The low levels of LiH₃⁵⁺ as a fork

Nucleus 1 (charge 1) is at (0,0,0); nuclei 2,3 (charge 1) are at height z = 1, 0.5 from the z axis, at azimuths 0° and 180°; nucleus 4 (charge 3) is at (0,0,−1). They are held fixed. An electron in ℝ³, at distances r₁, …, r₄ from them, has H = −½Δ − 1/r₁ − 1/r₂ − 1/r₃ − 3/r₄ in atomic units. Which levels lie below −2.53125, and in what order?

Bounds are rounded outwards (lower ones down, upper ones up). Gaps come from the printed bounds, as does the estimate's percentage error, which is rounded down.

The point group C₂v makes the sites within {2,3} equivalent. Its 4 symmetry sectors are named here by a function that belongs to each, about the centroid, (s) being the invariant one. The second level of (s) is called 2(s). One s orbital on each of the 4 sites spans 3×(s) and (x), and the 12 p orbitals span 4×(s), 4×(x), 3×(y) and (xy).

Charge 3 alone has shells at −9/2, −9/8 and −1/2, and the others add −1.97 at its site. First-order perturbation theory within each shell is uncertified, and its states needn't resemble the true ones. Matched to each sector's levels by rank, it puts 1(s) near −6.460, 2(s) near −3.361, 1(x) near −2.572, 1(y) near −2.555 and 3(s) near −2.222.

By Birman–Schwinger, the levels below −(2.25)²/2 are as many as the eigenvalues above 2.25 of Σ ZᵢPᵢₙ/n, where Zᵢ is site i's charge and Pᵢₙ projects on its shell n of Sturmians (hydrogen orbitals with exponent 2.25) in the inner product of −½Δ + 2.53125. Past shell N, replacing 1/n by 0 can only lower that count, and by 1/(N+1) only raise it. The larger count is finite once 6/(N+1) < 2.25, from N = 2 on. Interval arithmetic gives these numbers of levels in each sector, and of states in all:
N | (s) | (x) | (y) | others | states | time
2 | 2–5 | 0–2 | 0–2 | 0 | 2–9 | 40 ms
3 | 2–4 | 0–1 | 0–1 | 0 | 2–6 | 40 ms
4 | 2–3 | 1 | 1 | 0 | 4–5 | 50 ms
6 | 3 | 1 | 1 | 0 | 5 | 80 ms
So exactly 5 states, not counting spin, lie below −2.53125.

Moving the exponent from 2.25 until a count changes encloses each level E.
level | N=4 (0.2 s) | N=8 (0.4 s) | N=13 (3.5 s) | functions | last gap/(−E)
1(s) | [−6.95, −5.90] | [−6.62, −6.41] | [−6.558, −6.495] | 959 | 1%
2(s) | [−4.28, −3.94] | [−4.192, −4.142] | [−4.179, −4.164] | 959 | 0.4%
3(s) | [−2.86, −2.30] | [−2.711, −2.656] | [−2.696, −2.681] | 959 | 0.6%
1(x) | [−2.93, −2.75] | [−2.885, −2.870] | [−2.8813, −2.8788] | 861 | 0.09%
1(y) | [−2.85, −2.67] | [−2.803, −2.790] | [−2.8002, −2.7980] | 770 | 0.08%
Of 7 pairs of levels in different sectors, these columns order 4, 7 and 7. N = 13 proves 1(s) < 2(s) < 1(x) < 1(y) < 3(s).

The first excitation, to 2(s), costs between 2.31 and 2.40. Among the pairs of levels in different sectors that the first-order estimate orders, these bounds confirm 7 and reverse none. The estimate −3.361 for 2(s) is at least 19% too high.

With all lengths times 2, N = 13 gives 1(s) in [−5.58, −5.36], 2(s) in [−2.805, −2.787], 1(x) in [−2.098, −2.085], 1(y) in [−2.084, −2.069] and 3(s) in [−2.253, −2.231]. So on the way 1(x) crosses 3(s) and 1(y) crosses 3(s).